A moment bootstrap for the pair-hopping model on a chain with hexagons and five sites per cell at n = 1

Spin-½ electrons move on an infinite one-dimensional lattice with sites A, B, C, D and E in each cell. Each cell's bonds, with the far end's cell offset in brackets, are of four types:
  α: A–C, B–D
  β: A–E, D–E
  γ: B–B(1), C–C(1)
  δ: D–A(1)
Coordination numbers are 3 for A, B, C and D, and 2 for E.

  H = Σ_bonds [−t T_ij − W P_ij] + Σ_sites (U/2) q_i²,

with T_ij = Σ_σ (c†_iσ c_jσ + h.c.), q_i = n_i − 1 and P_ij = c†_i↑ c†_i↓ c_j↓ c_j↑ + h.c. Here t = 1, W = −1 and U = 2. There is n = 1 electron per site, and e is the ground-state energy per site. Which families of operators raise the lower bound on e most?

Bounds on e are rounded outwards (lower ones down, upper ones up). Gaps and percentages come from the rounded bounds.

For any operators O_a, the matrix ⟨O_a† O_b⟩ is positive semidefinite. The expectation values (moments) of a ground state averaged over the symmetries of H, particle–hole included, obey this. So the least energy of all symmetric moments that do, and that have the given density, is a lower bound, which a sum of squares certifies. Sites are named by position, so B1 is site B of cell 1. The equations of motion
  [c↑(A1), H] = −[c↑(D0) + c↑(C1) + c↑(E1)] + 2(n↓(A1) − ½) c↑(A1) + c†↓(A1) [c↓(D0) c↑(D0) + c↓(C1) c↑(C1) + c↓(E1) c↑(E1)],
  [c↑(B1), H] = −[c↑(B0) + c↑(D1) + c↑(B2)] + 2(n↓(B1) − ½) c↑(B1) + c†↓(B1) [c↓(B0) c↑(B0) + c↓(D1) c↑(D1) + c↓(B2) c↑(B2)],
  [c↑(E0), H] = −[c↑(A0) + c↑(D0)] + 2(n↓(E0) − ½) c↑(E0) + c†↓(E0) [c↓(A0) c↑(A0) + c↓(D0) c↑(D0)]
suggest which O to try.

Positive density matrices on single bonds, kept throughout, give e ≥ −1.8464. At that optimum the amplitudes g = ⟨c†_i↑ c_j↑⟩ around site A have Σg² = 3 × 0.4596² ≈ 0.634, above Pauli's limit ⟨n↑⟩(1 − ⟨n↑⟩) = 0.500 × 0.500 ≈ 0.250. Operators are taken from windows: those of radius 0 to 2, counted in bonds, around the sites A0 C0 hold 2, 6 and 13 sites. Taking as O every c_i and c†_i in the largest window gives −1.3639. That optimum has Σg² = 0.262² + 0.305² + 0.258² ≈ 0.228. The site is empty, spin up, spin down or doubly occupied with probabilities 0.133, 0.367, 0.367 and 0.133, for which Cauchy–Schwarz allows 0.367(√0.133 + √0.133)² ≈ 0.195, so no state has these moments. Adding b_iσ = (2n_i,−σ − 1)c_iσ gives −1.3379. With windows of radius 0, 1 and 2 this bound is −1.8464, −1.3839 and −1.3379.

Upper bounds come from trial states. Uncorrelated sites, filled at random so as to minimize just the on-site terms, have energy 0. A Hartree–Fock state in a doubled cell (local spins up to 0.24, hardly any net spin) gives e ≤ −0.8176. Matrix-product states of bond dimension 16, 40 and 100 give e ≤ −0.8511, −0.8976 and −0.9291. A gap is the distance from a lower bound to −0.9291, relative to the energy 0.9291 gained over the uncorrelated sites.

Each round now tries every remaining family and keeps the best. One-site operators fill the window of radius 2, and the others that of radius 1, which has 5 bonds. Here a pair i, j is a bond; a triple i, j, k is any three connected sites; l is two bonds from i; S is the spin. Adjoints and all spin components are included. The 3-site ρ is the density matrix of the sites A0 C0 E0, B0 D0 A1 and A0 C0 C1. A ground state also has ⟨[H, O]⟩ = 0, which is tried for number-conserving O of low degree whose equation needs no new moments. Each entry is the rise of the rounded lower bound, in percent of the distance 0.4088 from −1.3379 to the upper bound, and 0 stands for anything under 0.05.
family | new moments at first | round 1 | round 2 | round 3 | round 4 | round 5 | round 6
{n_i, n_i², S_i, c†_i c_j} | 185 | 50.2 | 2.3 | 0.2 | 0 | 0 | 0
{c_i c_i, c_i c_j} | 55 | 0.6 | 8.9 | 5.6 | 2.0 | 0.2 | 0.1
q_i c_j | 112 | 34.4 | 8.2 | 6.5 | kept | kept | kept
S_i c_j | 120 | 49.5 | 11.2 | kept | kept | kept | kept
c†_i c_j c_j | 106 | 56.5 | kept | kept | kept | kept | kept
S_i S_j | 24 | 17.3 | 0 | 0 | 0 | 0 | 0
{c†_i b_j, b†_i b_j} | 128 | 7.2 | 0 | 0 | 0 | 0 | 0
S_i b_j | 120 | 37.3 | 2.9 | 2.6 | 1.7 | 0.5 | 0.4
q_i b_j | 112 | 13.1 | 4.3 | 3.6 | 1.2 | 0.6 | kept
c†_i c_j c_k | 553 | 9.8 | 9.9 | 5.5 | 4.3 | kept | kept
c†_i c_l | 72 | 0 | 0 | 0 | 0 | 0 | 0
3-site ρ | 114 | 41.1 | 7.7 | 3.2 | 1.4 | 0.1 | 0.1
⟨[H, O]⟩ = 0 | 0 | no equations | 0.3 | 0.1 | 0.1 | 0.2 | 0.1
Once c†_i c_j c_j is in, the gain from {c_i c_i, c_i c_j} grows from 0.6% to 8.9%. Most of what {n_i, n_i², S_i, c†_i c_j} offered in round 1 is also supplied by c†_i c_j c_j. Most of what S_i c_j offered in round 1 is also supplied by c†_i c_j c_j.

In the ladder each row adds to those above it. The last columns are some uncertified means at one optimum. Sums and limits use their unrounded values.
added | moments | largest matrix | seconds for this solve alone | lower bound | gap | T_ij on α | T_ij on β | T_ij on γ | S_i·S_j on α | S_i·S_j on δ | Σg² | its Cauchy–Schwarz limit
bonds only | 27 | 4 | <0.1 | −1.8464 | 99% | 1.838 | 1.838 | 1.838 | −0.523 | −0.523 | 0.634 | 0.211
c_i | 43 | 13 | <0.1 | −1.3639 | 47% | 1.046 | 1.220 | 1.098 | −0.551 | −0.551 | 0.228 | 0.195
b_i | 93 | 26 | <0.1 | −1.3379 | 44% | 1.039 | 1.201 | 1.084 | −0.433 | −0.433 | 0.223 | 0.244
c†_i c_j c_j | 199 | 36 | <0.1 | −1.1071 | 19% | 0.925 | 1.128 | 1.002 | −0.290 | −0.293 | 0.186 | 0.236
S_i c_j | 347 | 46 | <0.1 | −1.0614 | 14% | 0.923 | 1.157 | 1.026 | −0.162 | −0.154 | 0.188 | 0.232
q_i c_j | 485 | 56 | 0.1 | −1.0347 | 11% | 0.936 | 1.147 | 1.028 | −0.158 | −0.146 | 0.190 | 0.233
c†_i c_j c_k | 1146 | 92 | 0.8 | −1.0172 | 9.5% | 0.955 | 1.133 | 1.021 | −0.148 | −0.133 | 0.190 | 0.230
q_i b_j | 1372 | 102 | 1 | −1.0146 | 9.2% | 0.959 | 1.135 | 1.022 | −0.149 | −0.135 | 0.191 | 0.230
S_i b_j | 1590 | 112 | 2 | −1.0131 | 9.0% | 0.958 | 1.135 | 1.023 | −0.150 | −0.136 | 0.191 | 0.229
all the others at once | 2220 | 112 | 5 | −1.0121 | 8.9% | 0.959 | 1.142 | 1.030 | −0.145 | −0.139 | 0.193 | 0.231
A spin with three neighbours has Σ_j S_i·S_j ≥ −1.25. In the row 'c†_i c_j c_j', site A holds a spin with probability 0.618, which allows −0.773, yet the sum is −0.951. The later rows respect this to 0.01 at that site.

From the bound −1.0131 after round 6, leaving out c_i costs 0.0570; c†_i c_j c_j costs 0.0269; b_i costs 0.0255; S_i c_j costs 0.0158; c†_i c_j c_k costs 0.0117; q_i c_j costs 0.0080; q_i b_j costs 0.0021; S_i b_j costs 0.0015.

The gap 0.0830 of the best bound splits among the terms of H by the difference of their uncertified means:
term | coefficient per site | mean in the bound | in the best trial state | part of the gap
q_i² on A and D | 0.4 | 0.363 | 0.358 | −0.002
q_i² on B and C | 0.4 | 0.366 | 0.367 | 0.0004
q_i² on E | 0.2 | 0.299 | 0.323 | 0.005
T_ij on α bonds | −0.4 | 0.959 | 0.991 | −0.013
P_ij on α bonds | 0.4 | 0.039 | 0.072 | 0.013
T_ij on β bonds | −0.4 | 1.142 | 1.132 | 0.004
P_ij on β bonds | 0.4 | 0.080 | 0.094 | 0.006
T_ij on γ bonds | −0.4 | 1.030 | 0.899 | 0.052
P_ij on γ bonds | 0.4 | 0.050 | 0.051 | 0.0004
T_ij on δ bonds | −0.2 | 0.934 | 0.862 | 0.014
P_ij on δ bonds | 0.2 | 0.040 | 0.053 | 0.003

Result: −1.0121 ≤ e ≤ −0.9291, a gap of 8.9%. The best mean-field energy found, −0.8176, is too high by 0.1115 to 0.1945.